Lower bounds from spin-reflection positivity for an 11-site piece of the triangular lattice in the attractive Hubbard model

The sites, with one orbital each, lie on a triangular grid:

 1   2   3   4
   5       6
 7   8   9  10
  11

The 16 nearest-neighbour bonds are 1–2–3–4, 7–8–9–10, 1–5, 2–5, 3–6, 4–6, 5–7, 5–8, 6–9, 6–10, 7–11 and 8–11. The Hamiltonian is H = −t Σ hᵢⱼ + U Σ nᵢ↑nᵢ↓, where hᵢⱼ = Σσ (c†ᵢσ cⱼσ + h.c.) hops along a bond. Here t = 1 and U = −4, so energies are in units of t.

E(N) is the lowest energy of this finite lattice model with N electrons. We certify E(8) and its even neighbours.

Bounds are rounded outwards (lower ones down, upper ones up), unless marked ≈. Differences and percentages come from the printed numbers, and errors marked < are rounded up.

Every multiplet of 8 electrons has a state with four of each spin. Its amplitudes form a 330×330 matrix W, indexed by the up and down occupations a and b. H acts as L(W) = TW + WT + D∘W, where T is the one-body operator for four spinless fermions, ∘ multiplies entries and D(a, b) = −4a·b. So D is minus a Gram matrix.

Replacing a Hermitian W by |W| can't raise that term and changes no other, so some lowest state has W₀ ⪰ 0 (Lieb). If W ≻ 0 and L(W) ⪰ eW, then E(8) tr(W₀W) = tr(W₀L(W)) ≥ e tr(W₀W). This matrix form of Barta's bound needs only 330×330 factorizations for 108,900 amplitudes. The one-electron levels are −3.093, −2.434, −1.832, −0.892, 0.404, 0.478, 0.690, 1.326, 1.566, 1.660 and 2.126. W = 1 has L(W) = 2T − 16, so the lowest four give e ≈ 2×(−8.251) − 16 = −32.502. The best determinant found gives −22.76511 and a converged Lanczos vector −24.67108. Errors below are measured from the latter, as shares of the correlation energy between the two, 1.90597.

The matrix exp(−βT) is a number-projected BCS state, and multiplying its entries by exp(−gD), a Gutzwiller factor, keeps it positive. With tr W² = 1 and δ = 10⁻⁷ added to the diagonal, the largest e and the Rayleigh quotient bracket E(8) (a dash is below −100):

β | g = 0 | g = 0.05 | g = 0.1 | g = 0.2 | g = 0.3
0.3 | [−26.4, −22.5] | [−27.1, −21.9] | [−27.8, −21.2] | [−28.9, −19.9] | [−29.9, −18.7]
0.5 | [−44, −23.6] | [−25.43, −23.5] | [−26.1, −23.1] | [−27.5, −21.7] | [−28.6, −20.2]
0.7 | [–, −23.6] | [−34.5, −24.05] | [−25.21, −24.01] | [−26.6, −23.0] | [−27.8, −21.4]
1.5 | [–, −22.7] | [−66, −23.78] | [−36, −24.39] | [−27.3, −24.35] | [−27.1, −23.1]
3 | [–, −22.4] | [−79, −23.4] | [−59, −24.20] | [−46, −24.37] | [−44, −23.2]
10 | [–, −22.3] | [–, −23.4] | [–, −24.16] | [–, −24.35] | [–, −23.2]

The best lower bound here, at β = 0.7 and g = 0.1, errs by 28%, and the best upper bound, at β = 1.5 and g = 0.1, by 15%. The latter state's own lower bound is worse than that of W = 1. Lanczos vectors grown from W = 1 needn't be positive, so δ is tuned for their lower bounds.

steps | least eigenvalue of W | δ | E(8) ≥ | error | E(8) ≤ | error
4 | −0.02 | 0.1 | −27.13 | 129% | −23.244 | 75%
8 | −0.01 | 0.1 | −26.78 | 111% | −24.536 | 7.1%
12 | −0.001 | 0.03 | −27.26 | 136% | −24.6646 | 0.34%
16 | −2×10⁻⁴ | 0.003 | −25.78 | 58% | −24.67057 | 0.027%
24 | 4×10⁻⁷ | 3×10⁻⁴ | −24.760 | 4.7% | −24.67108 | <0.0006%
32 | 5×10⁻⁶ | 10⁻⁵ | −24.6755 | 0.23% | −24.67108 | <0.0006%

After 83 Lanczos steps, W's eigenvalues begin 0.803, 0.256, 0.250, 0.212 and 0.196. With δ = 10⁻⁹ it proves −24.67109 ≤ E(8) ≤ −24.67108, in 0.6 s. Other sectors go the same way.

N | size of W | free electrons | E(N) ≥ | E(N) ≤ | E(N) − E(N − 2)
2 | 11 | −6.186 | −7.2835 | −7.2834 | –
4 | 55 | −11.054 | −13.9842 | −13.9841 | [−6.7008, −6.7006]
6 | 165 | −14.718 | −19.8361 | −19.8360 | [−5.8520, −5.8518]
8 | 330 | −16.502 | −24.6711 | −24.6710 | [−4.8351, −4.8349]
10 | 462 | −15.694 | −28.1716 | −28.1715 | [−3.5006, −3.5004]
12 | 462 | −14.738 | −31.4992 | −31.4991 | [−3.3277, −3.3275]

So at N = 8 the next pair costs 1.3343 to 1.3347 more than the last, against 2.592 for free electrons.